A spin glass with unequal bonds on the triangular lattice, repeating every 20 sites

The infinite triangular lattice consists of the integer points (x, y), with metric R² = x² + xy + y². Spins σ = ±1 have H = −Σ J σσ′, with bonds on the pairs at R² = 1. The couplings have periods (5,0) and (0,4). Counting x from 0 along each row, the rows y = 0 to 3 of a cell are abcde, fghij, klmno, pqrst. Two letters name a bond, which may cross into the next cell. Unless listed, J = 1.

Sample 1: J = −1 on ap, aq, bf, bg, br, cr, cs, dh, dt, ep, gk, hi, in, kt, lq, mr, nr, rs, st; J = −2 on aj, fj, hl, kl, no, pt; J = 2 on ch, ds, ej, fo, ko, mn; J = −3 on ae, ei; J = 3 on bc, cd, cg, gh, jo, ns, pq.
Sample 2: J = −1 on aj, aq, bc, bf, ch, gl, hi, hm, im, st; J = −2 on cr, ns, rs; J = 2 on br, ej, hl, mr, nr, ot, pt, qr; J = −3 on dh, ds, fk; J = 3 on ab, bq, cs, ep, fo, gh, gk, jn, jo, ko, lp, os, pq.
Sample 3: J = −1 on af, bg, bq, cg, ds, ej, gh, ko, lm, mq, no, ns, pq, st; J = −2 on fg, lp, nr, rs; J = 2 on aj, di, dt, gk, hl, im, lq, os, ot; J = −3 on et, qr; J = 3 on aq, ei, fk, jn, jo, mn.
Sample 4: J = −1 on bc, bf, bq, cg, di, ej, in, kl, ko, lq, st; J = −2 on aq, ds, im, ot; J = 2 on ae, aj, cr, fj, ij, mq, rs; J = −3 on af, de, dh, et, hl, lp, mn, no; J = 3 on ap, ch, dt, ei, gk, mr, nr, pq.

Bound each sample's ground-state energy per cell, E₀, over all configurations of the infinite lattice.

Per cell, E = −S + 2W, where S is the sum of the strengths |J|, and W is that sum over the broken (positive) terms. A loop with a negative product of J is frustrated: it must break a bond. If such loops are weighted so that those through each term add to at most its strength, their total weight is at most W. Those tried here repeat no letter, and loops must close in the infinite lattice.

Sample 1 has S = 90. Its shortest candidates have 3 terms (abf, abq, aep, bcg, bqr, cdh, cds, crs, dei, det, eij, fgk, fjo, ghl, him, hlm, ijn, imn, jno, klp, kot, lmq, lpq, mqr, nos, ost), and the best weights give W ≥ 18. Breaking ab, ap, bg, cs, de, dh, fg, fj, gl, ij, im, jn, kt, lm, lp, os, qr in every cell would pay for these, but gives afoj no break. Allowing up to 4, 5 terms (62, 114 candidates) gives 39/2, 20.
The certificate puts weight 3/2 on fjo; 1 on aep, bcg, crs, cdh, det, eij, ghl, imn, nos, cdih; 1/2 on abq, abf, bqr, fgk, hlm, jno, klp, kot, lpq, lmq, mqr, afoj, bcgf, fjok, ghlk, kotp, konst. So E₀ ≥ −90 + 2·20 = −50.
Setting σ = −1 only on a, f, i, k, o, r, t breaks ab, bg, cs, dh, di, ep, et, fg, hl, ij, im, jo, kp, kt, lq, os, qr, so W = 20 and E₀ = −50. The shortest loops proved 90% of W. A ground state can break terms with spare strength only at zero density, and here these are ae, aj, aq, bc, br, cd, cg, ds, ei, ej, gh, hm, jn, kl, mn, mr, nr, ns, pq, pt, st.

Sample 2 has S = 103. Its shortest candidates have 3 terms (abf, abq, aej, afj, apq, bcg, bfg, cds, cgh, fgk, fko, ghl, gkl, him, hlm, imn, nos, ost), and the best weights give W ≥ 13. Breaking aj, aq, bf, cd, cg, fk, gl, hm, in, no, st in every cell would pay for these, but gives chds no break. Allowing up to 4, 5, 6 terms (40, 102, 242 candidates) gives 15, 16, 17.
The certificate puts weight 3 on fko; 1 on abq, cds, gkl, hlm, nos, ost, ajep, chds, ijnm, jnso, abfje, abcgf, bghdsr, hinrql. So E₀ ≥ −103 + 2·17 = −69.
Setting σ = +1 only on a, b, d, e, i, s, and reversing all spins with each step of (0,4), breaks af, aq, bg, cd, ch, ej, fk, gl, hm, ij, in, os, so W = 17 and E₀ = −69. The shortest loops proved 76% of W.

Sample 3 has S = 89. Its shortest candidates have 3 terms (abf, abq, aej, afj, apq, cds, crs, det, eij, ept, fgk, fko, ghl, hlm, jno, klp, kot, mnr, nrs, ost), and the best weights give W ≥ 17. Breaking ab, ap, cs, de, ej, ep, fg, fj, gh, hm, kl, ko, mr, no, ns, st in every cell would pay for these, but gives afoj no break. Allowing up to 4, 5 terms (54, 102 candidates) gives 19, 20.
The certificate puts weight 2 on fgk; 1 on apq, cds, det, ept, eij, ghl, hlm, jno, klp, kot, mnr, ost, afoj, abrq, diet, jnso, mnrq, ajfbq. So E₀ ≥ −89 + 2·20 = −49.
Setting σ = −1 only on g, l, q, s breaks af, aq, cs, ej, et, gk, hl, kl, ko, no, nr, os, so W = 20 and E₀ = −49. The shortest loops proved 85% of W. Strength is spare on ae, bc, bg, cg, ch, cr, dh, di, ei, fk, hi, im, in, jn, lp, lq, mn, qr, rs.

Sample 4 has S = 103. Its shortest candidates have 3 terms (aej, afj, apq, bcr, bfg, bqr, cdh, cds, cgh, eij, ept, fko, ghl, gkl, him, hlm, ijn, imn, jno, lmq, mnr, nos), and the best weights give W ≥ 19. Breaking aq, bf, br, cd, ej, ep, fj, fk, gh, hi, jn, kl, lm, mn, ns in every cell would pay for these, but gives afoj no break. Allowing up to 4 terms (56 candidates) gives 21.
The certificate puts weight 2 on afj, apq, mnr; 1 on bfg, bcr, cgh, cds, ept, eij, fko, gkl, him, imn, jno, lmq, abqp, nots, nosr. So E₀ ≥ −103 + 2·21 = −61.
Setting σ = +1 only on a, b, d, l, n, t, and reversing all spins with each step of (5,0), breaks ap, bg, br, cd, cg, ej, ep, fj, fo, gl, im, jn, lm, nr, ns, so W = 21 and E₀ = −61. The shortest loops proved 90% of W. Strength is spare on ae, af, ch, cr, de, dh, di, ds, dt, ei, et, gk, hl, ij, kp, kt, lp, mq, mr, ot, qr, rs.

All this took 0.4 s, with the cell's loops already listed.